Weighted clusters for the spin-1/2 Heisenberg model in a field on the plaquette square lattice, J = (0.5, 1), h = 1

Spins 1/2 sit on the infinite plaquette square lattice. Its 2D cell has four sites (A1 to A4), and A2(0,−1) is A2 shifted by (0,−1) cells. Each cell's eight bonds form two symmetry classes:
class 1, J₁ = 0.5: A1–A2, A1–A4, A2–A3, A3–A4 (making squares)
class 2, J₂ = 1: A1–A2(0,−1), A1–A4(−1,0), A2–A3(−1,0), A3–A4(0,1) (making squares)
H = Σ J Sᵢ·Sⱼ − h Σ Sᶻᵢ counts each bond once, with h = 1 and ħ = 1. Bound the ground-state energy per site, e.

Bounds are rounded outwards (lower ones down, upper ones up). Gaps and percentages come from the printed numbers.

Let c₁, c₂ be the means of ⟨S·S⟩ over each class and m that of ⟨Sᶻ⟩ over the sites. Then e = 0.5 c₁ + c₂ − m. Let each bond take the field (1/3)|J| from each end. One bond splits by its total Sᶻ, with levels −0.375, 0.125, −1/24, 7/24 in class 1; −0.75, 0.25, −1/12, 7/12 in class 2. Term by term, e ≥ −0.375 − 0.75 = −1.1250.

Any state bounds e from above. These repeat a unit along the given cell vectors, perhaps with commuting or disjoint gates on top, so that interval arithmetic can evaluate them on the infinite lattice.
optimized unit | repeated by | e ≤
four unentangled spins | (1,0) (0,1) | −0.4583
four spins with 8 commuting gates exp(−iθSᶻSᶻ), one a bond, in local axes | (1,0) (0,1) | −0.5542
one 16-site cluster | (2,0) (0,2) | −0.5638
one 16-site cluster joined by three 4-site gates | (2,0) (0,2) | −0.5730

For Anderson's cluster bound, spread one cell's total couplings, 2 for c₁, 4 for c₂ and −4 for m, over the matching terms in a cluster, to make an operator W. Averaged over its symmetry copies, ⟨W⟩ = 4e in the ground state, so e ≥ λ/4 for its lowest eigenvalue λ. The weights can be tuned, and other terms added with weights that cancel over equivalent places, since neither changes that average. These are six of 50 clusters tried with tuned weights, each the best trade-off of bound and simplicity in its size range, except V, picked as a weaker contrast:
I, A1 with its four neighbours and one further site: A1, A2(0,−1), A4(−1,0), A3(−1,−1), A2, A4
II, a class-2 bond with its six neighbours: A1, A2(0,−1), A4(−1,0), A3(−1,−1), A4, A3(0,−1), A2, A1(0,−1)
III, A1 with its four neighbours and five further sites: A1, A2(0,−1), A4(−1,0), A3(−1,−1), A2, A4, A3(−1,0), A3(0,−1), A1(−1,0), A1(0,−1)
IV, a class-2 square with its eight neighbours: A1, A2(0,−1), A3(−1,−1), A4(−1,0), A2, A4, A1(−1,0), A1(0,−1), A3(−1,0), A3(0,−1), A2(−1,−1), A4(−1,−1)
V, a class-1 square with its eight neighbours: A1, A2, A3, A4, A1(1,0), A1(0,1), A2(1,0), A2(0,−1), A3(−1,0), A3(0,−1), A4(−1,0), A4(0,1)
VI, a class-2 bond with its six neighbours and six further sites: A1, A2(0,−1), A4(−1,0), A3(−1,−1), A4, A3(0,−1), A2, A1(0,−1), A3(−1,0), A4(−1,−1), A1(−1,0), A2(−1,−1), A1(1,0), A2(1,−1)

The table has certified lower bounds on e, with the number of free weights in brackets. The gap is from a row's best bound to the best trial state's energy, relative to that energy's magnitude, 0.5730.
cluster | sites | bonds by class | equal weights | tuned weights | added pair terms | added three-site terms | gap | seconds
I | 6 | 2+4 | −0.7742 | −0.6330 (4) | −0.6297 (8) | −0.6289 (15) | 9.8% | 0.4
II | 8 | 4+5 | −0.7225 | −0.6197 (7) | −0.6131 (21) | −0.6088 (60) | 6.2% | 2
III | 10 | 6+6 | −0.7309 | −0.6111 (9) | −0.6032 (37) | −0.5981 (174) | 4.4% | 19
IV | 12 | 8+8 | −0.6679 | −0.6031 (2) | −0.5998 (4) | −0.5972 (8) | 4.2% | 3
V | 12 | 8+8 | −0.6716 | −0.6216 (2) | −0.6168 (4) | −0.6162 (8) | 7.5% | 3
VI | 14 | 8+11 | −0.6416 | −0.5985 (16) | −0.5916 (78) | not run | 3.2% | 62
On VI, tuned weights close 63% of the gap from −0.6416 and added pair terms 10%. The 10 sites of III beat the 12 of V by 0.0181.

Number the sites of IV from 1 to 12. Each row's terms share its weight evenly.
for | terms | equal weight | mean in a ground state of that W | tuned weight
c₁ | 1–5, 1–6, 2–8, 2–10, 3–11, 3–12, 4–7, 4–9 | 2 | −0.181 | 2
c₂ | 1–2, 1–4, 2–3, 3–4 | 2 | −0.451 | 3.8
c₂ | 5–9, 6–10, 7–11, 8–12 | 2 | −0.703 | 0.2
m | 1, 2, 3, 4 | −4/3 | 0.000 | −3.4
m | 5, 6, 7, 8, 9, 10, 11, 12 | −8/3 | 0.000 | −0.6
Equal weights let c₂ be −0.703 on 5–9 but −0.451 on the equivalent 1–2. Tuning gives these two terms the weights 0.050 and 0.95, and both means become −0.382 in a mixture of the tuned W's lowest states. For total Sᶻ = −1, 0, 1, 2, 3, W's lowest levels are −2.2835, −2.3770, −2.4132, −2.4073, −2.3642, and no other sector goes below the least of them. With these rounded weights, interval Cholesky factorization proves W ≥ −2.4133, so e ≥ −0.6034. The table's −0.6031 comes from a separate certificate, with the weights tuned to seven decimals.

That optimum still tells apart operators that the lattice makes equivalent. Added terms equalize the set below, the best of up to four tried, using one of the two further free weights.
added terms | mean beforehand | weight
Sᶻ₁Sᶻ₂, Sᶻ₁Sᶻ₄, Sᶻ₂Sᶻ₃, Sᶻ₃Sᶻ₄ | −0.096 | −0.82
Sᶻ₅Sᶻ₉, Sᶻ₇Sᶻ₁₁, Sᶻ₈Sᶻ₁₂, Sᶻ₆Sᶻ₁₀ | −0.073 | 0.82
The five earlier weights are now 2, 4.16, −0.16, −3.26, −0.74. With this rounding, W ≥ −2.3993, so e ≥ −0.5999, a gain of 0.0035. The table's −0.5998 comes from a separate certificate, with all four free weights tuned to seven decimals.

The best lower bound is the table's entry for VI with added pair terms, whose certificate isn't printed. So −0.5916 ≤ e ≤ −0.5730, which is 0.1147 to 0.1333 below the unentangled state's −0.4583. Diagonalizing 16 sites with periods (2,0) (0,2) gives an uncertified −0.5863.
uncertified mean | optimum of cluster VI | best trial state | difference × coefficient in e
c₁ | −0.2504 | −0.2132 | 0.0186
c₂ | −0.3654 | −0.3583 | 0.0071
m | 0.1009 | 0.1082 | −0.0073
The last column adds up to 0.0184, which differs from cluster VI's gap of 0.0186 owing to rounding.

Retuning cluster IV, without added terms, at other values of h gives these bounds, beside its uncertified means:
h | e ≥ | c₁ | c₂ | m
0.25 | −0.5659 | −0.25 | −0.44 | 0.01
0.5 | −0.5711 | −0.25 | −0.43 | 0.03
0.75 | −0.5830 | −0.26 | −0.40 | 0.07
1.25 | −0.6318 | −0.24 | −0.33 | 0.14
1.5 | −0.6720 | −0.23 | −0.31 | 0.17
2 | −0.7812 | −0.15 | −0.21 | 0.25
Used as a trial state at another h, the original ground state has energy e + (−m)(h − 1), which can't be below that row's bound. Since e ≤ −0.5730, h = 1.5 gives m ≤ (−0.6720 + 0.5730)/(−0.5) ≤ 0.198 and h = 0.25 gives m ≥ (−0.5659 + 0.5730)/0.75 ≥ 0.009.